Testing whether energies add for a Coulomb-plus-cubic potential in four dimensions

(a) A particle in four dimensions has H = −∇² + V with V = 4r³ − 1/r (ħ²/2m = 1). E₀ is its lowest energy. The ground state has no node, so work among radial states. Here ∇²ψ = ψ″ + 3ψ′/r, with weight r³. Let e₁ and e₂ be the corresponding energies with V replaced by V₁ = −1/r and by V₂ = 4r³. Prove or refute the claim E₀ ≥ e₁ + e₂.
(b) As in (a), with V = 4r³ − 16/r and V₁ = −16/r.

Bounds are rounded outwards (lower ones down, upper ones up). Percentages and bounds on e₁ + e₂ come from the rounded numbers as printed.

(a) Adding the two Hamiltonians counts the kinetic energy twice, so the claim is not automatic. For real W(r), integrating ‖ψ′ + Wψ‖² by parts gives H = A†A + U, with A = d/dr + W and U = V + div W − W², where div W = W′ + 3W/r (it is enough to treat ψ that vanish near r = 0). As A†A ≥ 0, H ≥ inf U, and a number lies under U if the difference can be written with no negative term.

For V₁. With W = a, U = −a² + (3a − 1)/r, and inf U is largest near a = 0.333. For W = 1/3,
  div W = 1/r and W² = 1/9
  U = −1/9
so e₁ ≥ −1/9 > −0.12.

For V₂. With W = ar, U = 4r³ − a²r² + 4a, and inf U is largest near a = 2.35. For W = 7r/3,
  div W = 28/3 and W² = 49r²/9
  U = 4r³ − 49r²/9 + 28/3
  U − 47/6 = 4r³ − 49r²/9 + 3/2 = (r − 9/10)²(4r + 67/45) + (4/15)(r − 21/20)² ≥ 0
so e₂ ≥ 47/6 > 7.83.

For V. The state ψ = e^(−a²r²/2) has ⟨rⁿ⁺²⟩/⟨rⁿ⟩ = (n + 4)/(2a²) and ⟨r⟩ = 3√π/(4a), and kinetic energy 2a². So ⟨H⟩ = 2a² + 15√π/(2a³) − √π·a/2, which has a minimum near a = 1.63, and a = 5/3 gives E₀ ≤ 50/9 + 81√π/50 − 5√π/6 = 50/9 + 59√π/75 < 6.95.

So E₀ ≤ 6.95 < 7.71 ≤ e₁ + e₂, and the claim is false. Numerically (uncertified) e₁ ≈ −0.111, e₂ ≈ 8.340 and E₀ ≈ 6.932, so the sum is off by 24% of the kinetic energy (5.31).

(b) For V₁. With W = a, U = −a² + (3a − 16)/r, and inf U is largest near a = 5.33. For W = 16/3,
  div W = 16/r and W² = 256/9
  U = −256/9
so e₁ ≥ −256/9 > −28.45.

For V₂. With W = ar, U = 4r³ − a²r² + 4a, and inf U is largest near a = 2.35. For W = 5r/2,
  div W = 10 and W² = 25r²/4
  U = 4r³ − 25r²/4 + 10
  U − 23/3 = 4r³ − 25r²/4 + 7/3 = (r − 1)²(4r + 1) + (3/4)(r − 4/3)² ≥ 0
so e₂ ≥ 23/3 > 7.66.

For V. The state ψ = e^(−ar) has ⟨rⁿ⁺¹⟩/⟨rⁿ⟩ = (n + 4)/(2a), and kinetic energy a². So ⟨H⟩ = a² + 60/a³ − 32a/3, which has a minimum near a = 5.44, and a = 5 gives E₀ ≤ 25 + 12/25 − 160/3 = −2089/75 < −27.85.

So E₀ ≤ −27.85 < −20.79 ≤ e₁ + e₂, and the claim is false. Numerically (uncertified) e₁ ≈ −28.444, e₂ ≈ 8.340 and E₀ ≈ −28.071, so the sum is off by 27% of the kinetic energy (29.5).